A stack of four layers of electrons

Fermions with the Coulomb interaction fill parallel planes, each with density 1/(πr_s²) and a neutralizing background in that plane, with no tunnelling. In Hartree units, we bound the ground-state energy per particle, ε, for d = 0.8, 2 and 4.

Layer | Height z | Charge | r_s | Flavours | Principal masses
1 | 0 | −1 | 2 | 1 | 0.5
2 | d | −1 | 1.5 | 2 | 0.5, 4.5
3 | 2d | −1 | 4 | 2 | 0.5
4 | 3d | −1 | 3 | 1 | 1, 4

Bounds on ε are rounded outwards (lower ones down, upper ones up). Gaps and the trial's gain come from the printed numbers.

A layer with ν flavours has kinetic energy at least t = 1/(ν m r_s²), and its Fermi sea has the exchange energy −8/(3π√ν r_s), with m the masses' geometric mean and exchange reduced by the ellipse. From above, each layer is independently a sea, a polarized sea or a crystal (a polarized determinant of Gaussians on a triangular lattice). Let x be its share of the particles.

Layer | Share x | t | Exchange | Best state | Kinetic | Potential
1 | 36/125 | 0.50000 | −0.424 | sea | 0.5000 | −0.4244
2 | 64/125 | 0.14815 | −0.372 | polarized | 0.2963 | −0.5259
3 | 9/125 | 0.06250 | −0.150 | sea | 0.0625 | −0.1501
4 | 16/125 | 0.05556 | −0.275 | sea | 0.0556 | −0.2747
So Σxt = 0.23146 and ε ≤ −0.130.

From below (Onsager, Lieb–Narnhofer), smear each charge of layer i, and its background, over a ball of radius Rᵢ, and let zᵢⱼ be the layers' distances. By Newton's theorem that can only lower repulsion. The smeared energy is positive, once the self-energies 3x/(5R) are added. A sheet's potential is −2πn|z|, so unsmearing the backgrounds costs xᵢ⟨|zᵢⱼ + h − h′| − zᵢⱼ⟩/r_s,j² for each ordered pair of layers, h and h′ being heights in their balls. Within a layer that's 18xR/(35r_s²). For hollow shells 3/5 and 18/35 become 1/2 and 2/3.

d = 0.8 | 1 | 2 | 3 | 4
R | 1.42 | 1.32 | 1.51 | 1.9
R/r_s | 0.71 | 0.88 | 0.38 | 0.63
self-energy | 0.12169 | 0.23273 | 0.02861 | 0.04042
own background | 0.05258 | 0.15448 | 0.00349 | 0.01390
The overlap 1–2 (1.42 + 1.32 > 0.8) costs 0.04319, 2–3 (1.32 + 1.51 > 0.8) costs 0.01185, 2–4 (1.32 + 1.9 > 1.6) costs 0.00513, 3–4 (1.51 + 1.9 > 0.8) costs 0.00476, 1–3 (1.42 + 1.51 > 1.6) costs 0.00088 and 1–4 (1.42 + 1.9 > 2.4) costs 0.00018. So ε ≥ 0.23146 − 0.42345 − 0.22445 − 0.06599, which certifies −0.483.

d = 2 | 1 | 2 | 3 | 4
R | 1.89 | 1.53 | 2.25 | 2.85
R/r_s | 0.95 | 1.0 | 0.56 | 0.95
self-energy | 0.09143 | 0.20078 | 0.01920 | 0.02695
own background | 0.06998 | 0.17905 | 0.00521 | 0.02085
The overlap 1–2 (1.89 + 1.53 > 2) costs 0.00488, 3–4 (2.25 + 2.85 > 2) costs 0.00261 and 2–3 (1.53 + 2.25 > 2) costs 0.00252. The remaining overlaps 1–3 and 2–4 together cost less than 0.00001. So ε ≥ 0.23146 − 0.33836 − 0.27509 − 0.01002, which certifies −0.393.

d = 4 | 1 | 2 | 3 | 4
R | 2.16 | 1.62 | 3.56 | 3.12
R/r_s | 1.1 | 1.1 | 0.89 | 1.0
self-energy | 0.08000 | 0.18963 | 0.01213 | 0.02462
own background | 0.07998 | 0.18959 | 0.00824 | 0.02282
The overlap 3–4 (3.56 + 3.12 > 4) costs 0.00050 and 2–3 (1.62 + 3.56 > 4) costs 0.00014. So ε ≥ 0.23146 − 0.30638 − 0.30063 − 0.00064, which certifies −0.377.

ε ≥ | d = 0.8 | d = 2 | d = 4
equal shells | −0.522 (R = 1.13) | −0.431 (R = 1.4) | −0.420 (R = 1.54)
unequal shells | −0.516 | −0.417 | −0.400
unequal balls | −0.483 | −0.393 | −0.377
best gap/0.361, the trial's gain over Σxt | 98% | 73% | 68%